Ground-state energy of soft matter in 6 dimensions with the contact repulsion max(0, 1 − r/2.2)³

Identical classical particles lie in 6 dimensions at mean density 1, with the pair energy v(r) = max(0, 1 − r/2.2)³. They may coincide. Bound e₀, the infimum of the energy per particle e over all periodic configurations, with any cell and any number of particles in it.

Bounds are rounded outwards (lower ones down, upper ones up). Unless stated otherwise, gaps come from the printed bounds.

Poisson summation gives, for any smooth and rapidly falling radial h,
e = [ĥ(0) − h(0)]/2 + ½ Σ n (v − h)(r) + ½ Σ m ĥ(k),
where n is the mean number of partners at distance r, m ≥ 0 is the Bragg intensity at |k| > 0 (1 for each reciprocal vector of a lattice), and transforms use exp(−2πik·x). The first term is Cohn and Kumar's bound if h ≤ v and ĥ ≥ 0. Numerically v̂(0) = 6.9752, and v̂ stays above −10⁻⁵ up to k = 4.

The best trial crystal from a wider scan, and four of its rivals, with each pair on a site costing v(0) = 1. Both v and e use the unrounded r, and e covers all shells, with the tail bounded.
crystal | per site | first three r (n) on other sites | v(r) | e, at most
E₆* | 1 | 1.265 (54), 1.55 (72), 2.001 (432) | 0.0767, 0.0258, 0.000743 | 3.1598
D₆⁺ | 1 | 1.225 (32), 1.414 (60), 1.871 (192) | 0.0871, 0.0456, 0.00335 | 3.1771
D₆* | 1 | 1.122 (12), 1.375 (64), 1.587 (60) | 0.117, 0.0528, 0.0216 | 3.1858
A₆ | 2 | 1.35 (84), 1.909 (420), 2.338 (700) | 0.0577, 0.00232, 0 | 3.411
D₆ | 2 | 1.414 (120), 2 (504), 2.449 (1088) | 0.0456, 0.000751, 0 | 3.424

A certificate of degree 3. With x = 0.5πr² and y = πk²/0.5, the transform takes x, x², x³ times e⁻ˣ to 3 − y, 12 − 8y + y², 60 − 60y + 15y² − y³ times 0.5^(−3) e⁻ʸ. So
h = (0.544 + 0.0739x + 0.0666x² − 0.0131x³) e⁻ˣ has
ĥ = 0.5^(−3) (0.7789 + 0.1793y − 0.1299y² + 0.0131y³) e⁻ʸ.
Interval arithmetic proves h ≤ v and ĥ ≥ 0. It's nearly tight at r = 1.16 (v = 0.1056, h = 0.1056), r = 1.96 (v = 0.001298, h = 0.001285) and k = 0.96 (ĥ = 0.00012). With ĥ(0) = 6.2312 it gives e₀ ≥ 2.84.

Higher degrees, verified in the same way, with the best of five widths. Gaps are relative to the correlation energy, 0.3278, by which the upper bound undercuts the 3.4876 of uncorrelated particles. The shells (uncertified) are the first with a weight over 0.001 in the relaxed optimum, the cheapest n, m ≥ 0 that obey Poisson's formula to that degree. No configuration need have them.
degree | x/πr² | r (n) | k (m) | lower bound | gap | seconds (for that width)
3 | 0.5 | 1.157 (43.7), 1.963 (838) | 0.963 (12.8) | 2.851 | 94% | 0.04
7 | 1 | 1.203 (36.3), 1.48 (68.4), 2.02 (705) | 0.925 (2.64), 1.362 (93.3) | 3.0804 | 24% | 0.05
15 | 1 | 1.25 (56.4), 1.627 (76.8), 2.005 (540) | 0.923 (2.01), 1.347 (87.5) | 3.1329 | 8.2% | 0.07
27 | 1 | 1.249 (55.7), 1.623 (75.7), 1.999 (525) | 0.923 (2.05), 1.347 (87.2) | 3.1360 | 7.3% | 0.2
41 | 1 | 1.249 (55.7), 1.622 (75.6), 1.999 (525) | 0.923 (2.05), 1.347 (87.2) | 3.1361 | 7.2% | 0.3
So 3.1361 ≤ e₀ ≤ 3.1598.

The gap, from unrounded values, shell by shell in the best trial state:
shell | n or m | share of gap
r = 1.265 | 54 | 0.2%
r = 1.55 | 72 | 1.3%
r = 2.001 | 432 | under 0.1%
k = 1.29 | 72 | 38.1%
k = 1.825 | 270 | 9.2%
k = 2.235 | 720 | 3.0%
Farther shells supply 48.2%.

The last h also proves e₀ ≥ 3.43415ρ − 0.29805 at every density ρ.